Temple and Schur bounds for Fe₄ as a sulfide-bridged cubane

Sites 1, 2, 4 are Fe²⁺ (s = 2); site 3 is Fe³⁺ (s = 5/2). H = Σ J Sᵢ·Sⱼ over 6 bonds (model values, cm⁻¹):
J = 250 on 1–3, 2–3, 3–4
J = 180 on 1–2
J = 150 on 2–4
J = 120 on 1–4
Bound E(S), the lowest energy of total spin S, and find the ground state's spin.

Bounds are rounded outwards (lower ones down, upper ones up), and the squared elements w and the terms of Schur's sum are rounded up. Errors and differences come from the printed numbers.

With S(…) summing spins, H is H₀ = 120 S₁·S₄ + 150 S(1,4)·S₂ + 250 S(1,2,4)·S₃ plus V = 30 S₁·S₂. If S(1,4) and S(1,2,4) have spins a and b, H₀ has Kambe's levels ε = −15 a(a+1) − 50 b(b+1) + 125 S(S+1) − 2263.75. Also 30 S₁·S₂ ≥ −30×2×(2 + 1) = −180.

By Weyl, a sector's nth level is at least its nth ε − 180; ρ is this bound for n = 2. Its first Kambe state has ⟨H⟩ = η ≥ E, where each bond of V adds J × projection factors × the dot product of the groups it joins. V's squared elements w to other states follow from 6j symbols, and only nonzero ones are listed. Temple gives E ≥ η − Σw/(ρ − η) if η < ρ. The Schur complement gives E ≥ L if L < ρ and Σ w/(ε − 180 − L) ≤ η − L.

S = 1/2, 9 multiplets: (a, b) = (4, 3) at ε = −3070, (3, 3) at −2950, (2, 3) at −2860, (1, 3) at −2800, …
  η = −3070 + 30×(1/2)×(−7) = −3175, and ρ = −3130.
  To (3, 3) at −2950: w = 30²×75/28 < 2411
  Temple: E ≥ −3175 − 2411/45 ≥ −3228.6.
  Schur: L = −3206.6 works, as 2411/76.6 ≤ 31.48 ≤ 31.6.

S = 3/2, 15 multiplets: (a, b) = (4, 4) at ε = −3095, (3, 4) at −2975, (2, 4) at −2885, (4, 3) at −2695, …
  η = −3095 + 30×(1/2)×(−3) = −3140, and ρ = −3155.
  To (3, 4) at −2975: w = 30²×99/28 < 3183
  Temple fails, as η ≥ ρ.
  Schur: L = −3204.5 works, as 3183/49.5 ≤ 64.31 ≤ 64.5.

S = 5/2, 18 multiplets: (a, b) = (4, 5) at ε = −2970, (3, 5) at −2850, (4, 4) at −2470, (3, 4) at −2350, …
  η = −2970 + 30×(1/2)×2 = −2940, and ρ = −3030.
  To (3, 5) at −2850: w = 30²×3 = 2700
  Temple fails, as η ≥ ρ.
  Schur: L = −3053.8 works, as 2700/23.8 ≤ 113.45 ≤ 113.8.

Diagonalization certifies −3188.7104 ≤ E(1/2) ≤ −3188.7103. Errors from that upper end, relative to η − E ≈ −3175 + 3188.7103 = 13.7103, with Schur and Ritz keeping the lowest Kambe states exactly:
  Weyl: ≥ −3250 (447%)
  Temple: ≥ −3228.6 (291%)
  1 state: ≥ −3206.6 (130%), ≤ −3175 (100%)
  2 states: ≥ −3190.3 (12%), ≤ −3187.5 (8.8%)
  3 states: ≥ −3188.791 (0.59%), ≤ −3188.639 (0.52%)
  5 states: ≥ −3188.7104 (<0.01%), ≤ −3188.7103 (<0.01%)
Second-order perturbation theory, −3175 − 2411/120 ≈ −3195.1, is too low by 47% of η − E.

For other spins Weyl gives E(7/2) ≥ −2875 from (4, 6), E(9/2) ≥ −1750 from (4, 6), E(11/2) ≥ −375 from (4, 6), and no less for the rest. That leaves S = 1/2 and 3/2 open. With every sector diagonalized, E(1/2) ≤ −3188.7103 and any other spin has E ≥ −3157.49, so 1/2 is lowest, by at least 31.2203 cm⁻¹.